Temple and Lehmann bounds for the Gaussian well in the s wave

In the continuum in three dimensions, H = −∇² + V(r) (ħ = 1, mass ½), with V(r) = −60e^(−r²). Bound the lowest level E with ℓ = 0, using N-term polynomials in r times r e^(−3r) or in r² times r e^(−3r²) as reduced radial functions. Errors are relative to the binding energy.

Bounds are rounded outwards (lower ones down, upper ones up), and Temple's parameter ρ is rounded down. Errors and the gap come from the printed numbers.

Temple's bound, E ≥ ⟨H⟩ − σ²/(ρ − ⟨H⟩) with σ² = ⟨H²⟩ − ⟨H⟩², follows from (H − E)(H − ρ) ≥ 0. It needs a ρ above ⟨H⟩ and no higher than the rest of this sector's spectrum. Interval arithmetic shows V ≥ −0.07 − 63.122796 sech²(1.1r). That Pöschl–Teller potential, a constant plus α²s(s − 1)/sinh²(αr) − α²b(b + 1) sech²(αr) with α = 1.1, s = 1 and b = 6.74, adds −α²(b − s − 2n)² to that constant for n nodes. It therefore has its second level at −0.07 − (1.1·3.74)² ≈ −16.99, so take ρ = −17. For reference, node counting gives −38.6923409 < E < −38.6923408. The tables give the N-term Ritz upper bound, that state's variance and Temple bound, and Lehmann's lower bound. Brackets give errors from the middle of the node count's interval.

For u = r e^(−3r), Hu/u = 6/r − 9 − 60e^(−r²). ⟨1/r⟩ = 3 and ⟨e^(−r²)⟩ ≈ 0.760167, so ⟨H⟩ ≈ −36.6100. The square is 36/r² − 108/r + 81 − 720e^(−r²)/r + 1080e^(−r²) + 3600e^(−2r²), so ⟨H²⟩ ≈ 648.0 − 324.0 + 81.0 − 1873.5 + 821.0 + 2230.9 ≈ 1583.4 and σ² ≈ 243.1. Temple subtracts 243.1/19.61 ≈ 12.40.
With u normalized and ru added, the matrices of 1, H and H² are S ≈ [[1, 0.5], [0.5, 0.333333]], H ≈ [[−36.61, −17.7932], [−17.7932, −9.53541]] and G ≈ [[1583.39, 615.451], [615.451, 342.595]]. From the unrounded entries, Ritz's equation is λ² + 47.3466λ + 389.924 ≈ 0. Lehmann's bound, the best Temple bound in the span, is the root below ρ of det(G − ρH − λ(H − ρS)), here λ² − 137.223λ − 7193.12 ≈ 0.
N | Ritz | its σ² | its Temple bound | Lehmann
1 | −36.6 (5.4%) | 243.1 | −49.1 (27%) | −49.1 (27%)
2 | −36.7 (5.1%) | 317 | −52.8 (36%) | −40.5 (4.7%)
3 | −37.98 (1.8%) | 52.4 | −40.5 (4.7%) | −39.00 (0.80%)
4 | −38.58 (0.29%) | 17.5 | −39.40 (1.8%) | −38.94 (0.64%)
6 | −38.639 (0.14%) | 19.8 | −39.56 (2.2%) | −38.757 (0.17%)
8 | −38.6886 (0.0097%) | 0.602 | −38.717 (0.064%) | −38.707 (0.038%)
At N = 8 (1 s), the Ritz state's innermost 1% of probability carries 53% of σ², and its outermost 1% carries 22%.

For u = r e^(−3r²), Hu/u = 18 − 36r² − 60e^(−r²). ⟨r²⟩ = 1/4 = 0.25 and ⟨e^(−r²)⟩ = 6√42/49 ≈ 0.79356009, so ⟨H⟩ ≈ −38.613605. The square is 324 − 1296r² + 1296r⁴ − 2160e^(−r²) + 4320r²e^(−r²) + 3600e^(−2r²), so ⟨H²⟩ ≈ 324.0000 − 324.0000 + 135.0000 − 1714.0898 + 734.6099 + 2338.2686 ≈ 1493.7887 and σ² ≈ 2.7782. Temple subtracts 2.7782/21.614 ≈ 0.1285.
Adding r²u gives S ≈ [[1, 0.25], [0.25, 0.104167]], H ≈ [[−38.6136, −9.45292], [−9.45292, −2.9564]] and G ≈ [[1493.79, 363.043], [363.043, 98.5983]]. From the unrounded entries, Ritz's equation is λ² + 54.05259λ + 595.1901 ≈ 0. Lehmann's is λ² + 47.03758λ + 321.7940 ≈ 0.
N | Ritz | its σ² | its Temple bound | Lehmann
1 | −38.6136 (0.20%) | 2.78 | −38.743 (0.13%) | −38.743 (0.13%)
2 | −38.655 (0.097%) | 1.65 | −38.732 (0.10%) | −38.729 (0.095%)
3 | −38.69185 (0.0013%) | 0.0403 | −38.6938 (0.0038%) | −38.6936 (0.0033%)
4 | −38.69206 (0.00073%) | 0.0213 | −38.69305 (0.0018%) | −38.69295 (0.0016%)
6 | −38.6923374 (8.9×10⁻⁶%) | 0.000355 | −38.692354 (0.000034%) | −38.692352 (0.000029%)
At N = 6 (40 ms), the Ritz state's innermost 1% of probability carries 4% of σ², and its outermost 1% carries 49%. The node count's ρ = −16 would take Lehmann's bound to −38.6923482 (0.000019%).

With ρ = −17, the tables give at best −38.692352 ≤ E ≤ −38.6923374, a gap of 0.000038%.